The second electron miniband of a nonpolar ZnO/MgZnO superlattice with five layers in 6.6 nm

At zero in-plane momentum, an electron's envelope u(z) has H = −(d/dz) p (d/dz) + V, with p = (38.1/m) meV nm² for a relative mass m. These model layers repeat without end:

layer | material | d (nm) | V (meV) | m
1 | Mg0.3Zn0.7O | 0.5 | 420 | 0.3
2 | ZnO | 2 | 0 | 0.24
3 | Mg0.3Zn0.7O | 0.8 | 420 | 0.3
4 | ZnO | 2.5 | 0 | 0.24
5 | Mg0.1Zn0.9O | 0.8 | 140 | 0.26

Enclose miniband 2 for all Bloch vectors, in meV.

All bounds are rounded outwards (lower ones down, upper ones up). Widths, gaps and percentages come from the printed bounds.

A free (Neumann) cut lets u jump, so it can only lower the levels. A hard (Dirichlet) one forces u = 0, and can only raise them. Neither leaves any dependence on the Bloch vector. Cutting all five interfaces leaves boxes with levels V + p(jπ/d)², from j = 0 if free and j = 1 if hard. Here p ≈ 127.0, 158.75, 127.0, 158.75, 146.54 and pπ²/d² ≈ 5014, 391.7, 1958, 250.7, 2260. Rounded outwards, the free levels start 0, 0, 140 and the hard ones 251, 392, 1003.

Cutting through the middles of layers 1 and 3 leaves two wells.

between layers | lowest free levels ≥ | lowest hard levels ≤
1 and 3 | 80.8, 402.7 | 212.8, 859.7
3 and 1 | 67.1, 254.8 | 108.2, 424.0

Sorted, these put miniband 2 in [80.8, 212.8] and miniband 3 above 254.8, which proves a gap between them.

Each level is certified by a count. A layer's solution with end values u and w gives ⟨H − E⟩ = a(u² + w²) − 2buw, where q = √(|E − V|/p), a = pq cot qd and b = pq/sin qd (hyperbolic if E < V). Adding these forms gives an exact Schur complement, a cyclic matrix in which neighbouring interfaces couple by −b (the last by +b if u is antiperiodic). So the levels below E number Σ ⌊qd/π⌋, over layers with E > V, plus that matrix's negative pivots (Wittrick–Williams).

By Floquet theory the bottom of miniband 2 is the second antiperiodic level. At E = 122.1, with p and q unrounded in the later columns:

layer | E − V | q | qd | a | b
1 | −297.9 | 1.5316 | 0.766 | 301.81 | 230.77
2 | 122.1 | 0.8770 | 1.754 | −25.80 | 141.59
3 | −297.9 | 1.5316 | 1.225 | 231.23 | 125.03
4 | 122.1 | 0.8770 | 2.193 | −99.75 | 171.27
5 | −17.9 | 0.3495 | 0.280 | 187.92 | 180.81

From the interface before layer 1, the diagonal is 489.73, 276.01, 205.43, 131.48, 88.17 and the corner entry 180.81. These rounded entries have pivots 490, 167, 85.6, −51.2, 2.0, of the same signs as the exact ones, so the count is 0 + 1 = 1 and the bottom is above 122.1.

The top of miniband 2 is the second periodic level. At E = 155:

layer | E − V | q | qd | a | b
1 | −265 | 1.4445 | 0.722 | 296.70 | 233.19
2 | 155 | 0.9881 | 1.976 | −67.33 | 170.70
3 | −265 | 1.4445 | 1.156 | 223.83 | 128.24
4 | 155 | 0.9881 | 2.470 | −197.47 | 252.19
5 | 15 | 0.3199 | 0.256 | 179.16 | 185.19

From the interface before layer 1, the diagonal is 475.86, 229.37, 156.50, 26.36, −18.31 and the corner entry −185.19. These rounded entries have pivots 476, 115, −96.7, 196, −2.1, of the same signs as the exact ones, so the count is 0 + 2 = 2 and the top is below 155.

Bisecting on the same count gives the levels for each choice of cut:

cut at | bottom ≥ | top ≤ | excess over the last row's width | time
every interface | 0 | 392 | 1096% | –
every barrier | 80.8 | 212.8 | 303% | 0.1 s
middle of layer 1 only | 103.8 | 176.8 | 123% | 33 ms on average
middle of layer 2 only | 122 | 294 | 425% | –
middle of layer 3 only | 112.2 | 161.7 | 51% | –
middle of layer 4 only | 91 | 275 | 461% | –
middle of layer 5 only | 118.7 | 155.6 | 13% | –
no cut | 122.15 | 154.93 | – | 37 ms

The free cut in layer 1 loses about 18 at the bottom. Adding γu² just after it and subtracting γu² just before it changes nothing in the uncut crystal, but makes the bound 116.97 at γ = 66, 122.14 at γ = 130 and 105.75 at γ = 260 meV nm. These γ are chosen from the uncut crystal's edge state, as about half, once and twice its p(du/dz)/u ≈ 132 there.

With no cut, the bottom is also at most 122.16 and the top at least 154.92, so the width lies in [32.76, 32.78]. Miniband 1 ends in [85.22, 85.23], so the gap below lies in [36.92, 36.94]. Miniband 3 starts in [293.92, 293.93], so the gap above lies in [138.99, 139.01].